Frustrating spins 7/2 on a tetrahedron with a dangling site

All 5 sites have spin s = 7/2. H = Σ J Sᵢ·Sⱼ over 7 bonds:
J = 2 on 4–5
J = 1 on 1–2, 1–3, 1–4
J = x on 2–3, 2–4, 3–4
As x rises from 0, bound the first point x* at which the ground state's total spin changes.

Bounds are rounded outwards (lower ones down, upper ones up), and the intercepts and slopes of the states' lines are rounded up. Percentages come from the printed bounds.

Write H = A + xB. For x ≤ 0, Lieb–Mattis applies to the sublattices {1,5} and {2,3,4}, of spins 2×7/2 = 7 and 3×7/2 = 21/2, so S = 7/2. Let E be the lowest energy with S = 7/2, and F that of the other 17 sectors. Certified diagonalization (0.1 s) gives, at x = 0:
S | multiplets | energy ≥ | slope ⟨B⟩ ≤
1/2 | 80 | −58.788 | 7.377
3/2 | 154 | −62.210 | 15.414
5/2 | 216 | −65.646 | 24.476
7/2 | 260 | −69.093 | 34.556
9/2 | 280 | −66.943 | 32.634
11/2 | 280 | −63.998 | 30.899
13/2 | 264 | −60.074 | 29.664
The 11 sectors left out have energy ≥ −55.046.

Split B into solvable pieces, with S(…) summing spins:
  0.5 S(2,3,4)² ≥ 0.5×(1/2)×(3/2) = 0.375
Subtract the squares' s(s+1) terms, 1.5×15.75 = 23.625. So B ≥ 0.375 − 23.625 = −23.25. By Weyl, F ≥ −66.943 − 23.25x while E's state at x = 0 gives E ≤ −69.092 + 34.556x, so x* ≥ 2.149/57.806 ≥ 0.0371.

E and F are concave, so they lie above their chords and below their states' lines ⟨A⟩ + x⟨B⟩. The spin holds while one of E's lines is under F's chords, and has changed once one of F's lines is under E's chords. A coarse scan first finds the spin changed at x = 0.5, so start there.
x = 0.5: E ≥ −55.148 with line −57.884 + 5.476x, and F ≥ −55.428 (S = 1/2) with line −58.148 + 5.442x.
  −69.092 + 34.556x minus F's chord is −2.149 at 0 and 3.614 at 0.5, so x* ≥ 0.5×2.149/5.763 ≥ 0.18.
  −58.148 + 5.442x minus E's chord is 10.945 at 0 and −0.279 at 0.5, so x* ≤ 0.5×10.945/11.224 ≤ 0.49.
x = 0.3: E ≥ −59.233 with line −68.082 + 29.501x, and F ≥ −58.629 (S = 5/2) with line −65.069 + 21.469x.
  [0, 0.3] is safe: at worst, at 0.3, −59.231 < −58.629.
  −68.082 + 29.501x minus F's chord is −0.6027 at 0.3 and 2.0965 at 0.5, so x* ≥ 0.3 + 0.2×0.6027/2.6992 ≥ 0.34.
x = 0.4: E ≥ −56.611 with line −65.273 + 21.658x, and F ≥ −56.637 (S = 5/2) with line −63.787 + 17.88x.
  −65.273 + 21.658x minus F's chord is −0.1466 at 0.3 and 0.0272 at 0.4, so x* ≥ 0.3 + 0.1×0.1466/0.1738 ≥ 0.384.
  −63.787 + 17.88x minus E's chord is 0.81 at 0.3 and −0.024 at 0.4, so x* ≤ 0.3 + 0.1×0.81/0.834 ≤ 0.398.
x = 0.39: E ≥ −56.8332 with line −65.7323 + 22.8186x, and F ≥ −56.8175 (S = 5/2) with line −63.9909 + 18.3938x.
  [0.3, 0.39] is safe: at worst, at 0.39, −56.833 < −56.818.
  −65.7323 + 22.8186x minus F's chord is −0.015546 at 0.39 and 0.03214 at 0.4, so x* ≥ 0.39 + 0.01×0.015546/0.047686 ≥ 0.3932.
  −63.9909 + 18.3938x minus E's chord is 0.015882 at 0.39 and −0.02238 at 0.4, so x* ≤ 0.39 + 0.01×0.015882/0.038262 ≤ 0.3942.

So 0.3932 ≤ x* ≤ 0.3942. The width is 0.25% of the lower end, and Weyl's bound reached 9.4% of that end. To first order in x, S = 5/2 would cross at (−65.646 + 69.093)/(34.556 − 24.476) ≈ 0.342. Classical spins start to cant near 0.333. Further diagonalization finds a ground state with S = 5/2 at x = 0.395; S = 1/2 at x = 0.5; S = 5/2 at x = 1 and 1.5; S = 3/2 at x = 2; S = 11/2 at x = 3 and 5; S = 13/2 at x = 10.